Ground-state bootstrap of a Fermi–Pasta–Ulam–Tsingou chain with fixed ends

On the whole of ℝ³, with ħ = 1, H = ½(p_x² + p_y² + p_z²) + V and
  V = −0.5[x² + (y − x)² + (z − y)² + z²] + 0.1[x⁴ + (y − x)⁴ + (z − y)⁴ + z⁴] + x².
Bound the ground energy E₀ on both sides.

Bounds, including derived ones, are rounded outwards (lower ones down, upper ones up). Widths, growth factors and percentages come from the printed numbers, and keep two significant digits.

Expanded, V = 0.2x⁴ − 0.4x³y + 0.6x²y² − 0.4xy³ + 0.2y⁴ − 0.4y³z + 0.6y²z² − 0.4yz³ + 0.2z⁴ + xy − y² + yz − z². The ground state is invariant under (x, y, z) → (−x, −y, −z). The partial derivatives of V are
  V_x = 0.8x³ − 1.2x²y + 1.2xy² − 0.4y³ + y
  V_y = −0.4x³ + 1.2x²y − 1.2xy² + 0.8y³ − 1.2y²z + 1.2yz² − 0.4z³ + x − 2y + z
  V_z = −0.4y³ + 1.2y²z − 1.2yz² + 0.8z³ + y − 2z
Stationarity, ⟨[H, O]⟩ = 0, gives
  O = xp_x: ⟨p_x²⟩ = 0.8⟨x⁴⟩ − 1.2⟨x³y⟩ + 1.2⟨x²y²⟩ − 0.4⟨xy³⟩ + ⟨xy⟩
  O = yp_y: ⟨p_y²⟩ = −0.4⟨x³y⟩ + 1.2⟨x²y²⟩ − 1.2⟨xy³⟩ + 0.8⟨y⁴⟩ − 1.2⟨y³z⟩ + 1.2⟨y²z²⟩ − 0.4⟨yz³⟩ + ⟨xy⟩ − 2⟨y²⟩ + ⟨yz⟩
  O = zp_z: ⟨p_z²⟩ = −0.4⟨y³z⟩ + 1.2⟨y²z²⟩ − 1.2⟨yz³⟩ + 0.8⟨z⁴⟩ + ⟨yz⟩ − 2⟨z²⟩
  O = xp_y − yp_x: −0.4⟨x⁴⟩ + 0.4⟨x³y⟩ − 0.4⟨xy³⟩ − 1.2⟨xy²z⟩ + 1.2⟨xyz²⟩ − 0.4⟨xz³⟩ + 0.4⟨y⁴⟩ + ⟨x²⟩ − 2⟨xy⟩ + ⟨xz⟩ − ⟨y²⟩ = 0
  O = xp_z − zp_x: −0.8⟨x³z⟩ + 1.2⟨x²yz⟩ − 0.4⟨xy³⟩ − 1.2⟨xyz²⟩ + 0.8⟨xz³⟩ + 0.4⟨y³z⟩ + ⟨xy⟩ − 2⟨xz⟩ − ⟨yz⟩ = 0
So E₀ = ⟨ε⟩, with ε = 0.6x⁴ − 1.2x³y + 1.8x²y² − 1.2xy³ + 0.6y⁴ − 1.2y³z + 1.8y²z² − 1.2yz³ + 0.6z⁴ + 2xy − 2y² + 2yz − 2z².

Every state has ⟨O†O⟩ ≥ 0, and the ground state also has ⟨O†[H, O]⟩ ≥ 0, as O cannot lower its energy. For O = ∂_x + W, with a polynomial W, these are ⟨P⟩ ≥ 0 and ⟨N⟩ ≥ 0, where
  P = xV_x + W² − W_x, N = ½V_xx − 2WV_x + 0.5|∇W|², and likewise in the other variables.

From below:
  O = ∂_x + 0.8x − 0.1y: P₁ = 0.8x⁴ − 1.2x³y + 1.2x²y² − 0.4xy³ + 0.64x² + 0.84xy + 0.01y² − 0.8
  O = ∂_y − 0.1x + 0.3y − 0.1z: P₂ = −0.4x³y + 1.2x²y² − 1.2xy³ + 0.8y⁴ − 1.2y³z + 1.2y²z² − 0.4yz³ + 0.01x² + 0.94xy + 0.02xz − 1.91y² + 0.94yz + 0.01z² − 0.3
  O = ∂_z − 0.1y + 0.3z: P₃ = −0.4y³z + 1.2y²z² − 1.2yz³ + 0.8z⁴ + 0.01y² + 0.94yz − 1.91z² − 0.3
  ε − 0.5P₁ − 0.5P₂ − 0.5P₃ = 0.2x⁴ − 0.4x³y + 0.6x²y² − 0.4xy³ + 0.2y⁴ − 0.4y³z + 0.6y²z² − 0.4yz³ + 0.2z⁴ − 0.325x² + 1.11xy − 0.01xz − 1.055y² + 1.06yz − 1.05z² + 0.7
This equals −1.07 + vᵀGv, where the positive pivots of G's Gaussian elimination show that it is a sum of squares:
  v = (z², yz, y², xz, xy, x², 1), G = [0.2, −0.2, 0.147, 0, −0.069, −0.0267, −0.525; −0.2, 0.306, −0.2, 0.069, 0.034, 0.0268, 0.53; 0.147, −0.2, 0.2, −0.034, −0.2, 0.0561, −0.5275; 0, 0.069, −0.034, 0.0534, −0.0268, 0, −0.005; −0.069, 0.034, −0.2, −0.0268, 0.4878, −0.2, 0.555; −0.0267, 0.0268, 0.0561, 0, −0.2, 0.2, −0.1625; −0.525, 0.53, −0.5275, −0.005, 0.555, −0.1625, 1.77], pivots ≈ 0.20, 0.11, 0.065, 0.0085, 0.027, 0.099, 0.039
Hence E₀ ≥ −1.07.

From above:
  O = ∂_x + 1.9x + 0.1y + 0.1z: N₄ = −3.04x⁴ + 4.4x³y − 0.16x³z − 4.32x²y² + 0.24x²yz + 1.28xy³ − 0.24xy²z + 0.08y⁴ + 0.08y³z + 1.2x² − 5xy + 0.4y² − 0.2yz + 1.815
  O = ∂_y + 0.1x + 1.9y: N₅ = 0.08x⁴ + 1.28x³y − 4.32x²y² + 4.4xy³ + 0.24xy²z − 0.24xyz² + 0.08xz³ − 3.04y⁴ + 4.56y³z − 4.56y²z² + 1.52yz³ + 0.4x² − 4.6xy − 0.2xz + 8.8y² − 5yz + 0.6z² + 0.81
  O = ∂_z + 0.1x + 1.3z: N₆ = 0.08xy³ − 0.24xy²z + 0.24xyz² − 0.16xz³ + 1.04y³z − 3.12y²z² + 3.12yz³ − 2.08z⁴ − 0.2xy + 0.4xz + 0.6y² − 3.8yz + 6.4z² − 0.15
  −ε − 0.256N₄ − 0.224N₅ − 0.301N₆ = 0.16032x⁴ − 0.21312x³y + 0.04096x³z + 0.2736x²y² − 0.06144x²yz − 0.13736xy³ + 0.07992xy²z − 0.01848xyz² + 0.03024xz³ + 0.06048y⁴ − 0.15496y³z + 0.16056y²z² − 0.0796yz³ + 0.02608z⁴ − 0.3968x² + 0.3706xy − 0.0756xz − 0.2542y² + 0.315yz − 0.0608z² − 0.60093
This equals −1 + vᵀGv:
  v = (z², yz, y², xz, xy, x², 1), G = [0.02608, −0.0398, 0.012, 0.01512, 0.009, −0.011, −0.0304; −0.0398, 0.13656, −0.07748, −0.01824, 0.038, −0.038, 0.1575; 0.012, −0.07748, 0.06048, 0.00196, −0.06868, 0.05, −0.1271; 0.01512, −0.01824, 0.00196, 0.022, 0.00728, 0.02048, −0.0378; 0.009, 0.038, −0.06868, 0.00728, 0.1736, −0.10656, 0.1853; −0.011, −0.038, 0.05, 0.02048, −0.10656, 0.16032, −0.1984; −0.0304, 0.1575, −0.1271, −0.0378, 0.1853, −0.1984, 0.39907], pivots ≈ 0.026, 0.076, 0.0088, 0.013, 0.013, 0.016, 0.031
Hence E₀ ≤ 1.

Give weight 1 to x, y and z and weight 2 to each momentum. Both conditions, for all O up to a total weight, and stationarity, for products of two such O, form a semidefinite program in the moments. Its least and greatest ⟨H⟩ bound E₀, and its duals are checked exactly. The width between the bounds is relative to the zero-point energy, E₀ − min V ≈ 1.56.

constraints | free moments | lower | upper | width | seconds
⟨V⟩ with position moments only | 21 | −1.4118 | none | — | 0.02
weight 2, without ⟨O†[H, O]⟩ ≥ 0 | 18 | −0.98 | none | — | 0.03
weight 2 (13 operators) | 18 | −0.98 | 0.63 | 1.0 | 0.04
weight 3 (32 operators) | 52 | 0.095 | 0.45 | 0.23 | 0.2
weight 4 (71 operators) | 109 | 0.1428 | 0.222 | 0.051 | 3
weight 5 (140 operators) | 225 | 0.143936 | 0.1452 | 8.1×10⁻⁴ | 50

Trial states give E₀ ≤ 0.32 (Hartree product) and E₀ ≤ 0.143964 (24 oscillator states a variable). The bootstrap's upper bound passes the first at weight 4.

With constraints left out at weight 4, each bound's distance from the opposite end of the best interval, [0.143936, 0.143964], grows by the factor in brackets:

restriction | lower | upper
momenta appear in no product | 0.065 (×68) | 0.59 (×5.7)
no product of two momenta | 0.1363 (×6.6) | 0.26 (×1.5)
⟨O†O⟩ only without momenta | −0.54 (×590) | 0.39 (×3.2)
⟨O†O⟩ only to weight 3 | 0.105 (×33) | 0.33 (×2.4)
no O of weight 4 acts on x | 0.1366 (×6.3) | 0.32 (×2.3)

The same constraints bound other means. The further columns are uncertified.

mean of | certified at weight 4 | a loose optimum at weight 2, without ⟨O†[H, O]⟩ ≥ 0 | Hartree product state
x² | [0.3969, 0.4061] | 0.6128 | 0.39
y² | [0.96, 1.16] | 1.74 | 0.65
z² | [1.21, 1.49] | 2.16 | 1.09
xy | [0.061, 0.099] | 0.13 | 0.0069
yz | [0.39, 0.62] | 0.74 | 0.14
xz | [0.026, 0.059] | 0.10 | 0.011
x⁴ | [0.452, 0.472] | 0.3776 | 0.43
p_x² | [0.656, 0.680] | 0.42 | 0.64

The loose optimum has ⟨x⁴⟩/⟨x²⟩² = 1.01, while the true ratio is in [2.74, 3.00]. The variance of y is at least 0.96, so the dipole sum rule makes its polarizability at least 4 × 0.96² ≥ 3.686. A Gaussian with variances 0.39, 0.58 and 0.74 gives E₀ ≤ 0.400, above the best upper bound by 16% of the zero-point energy.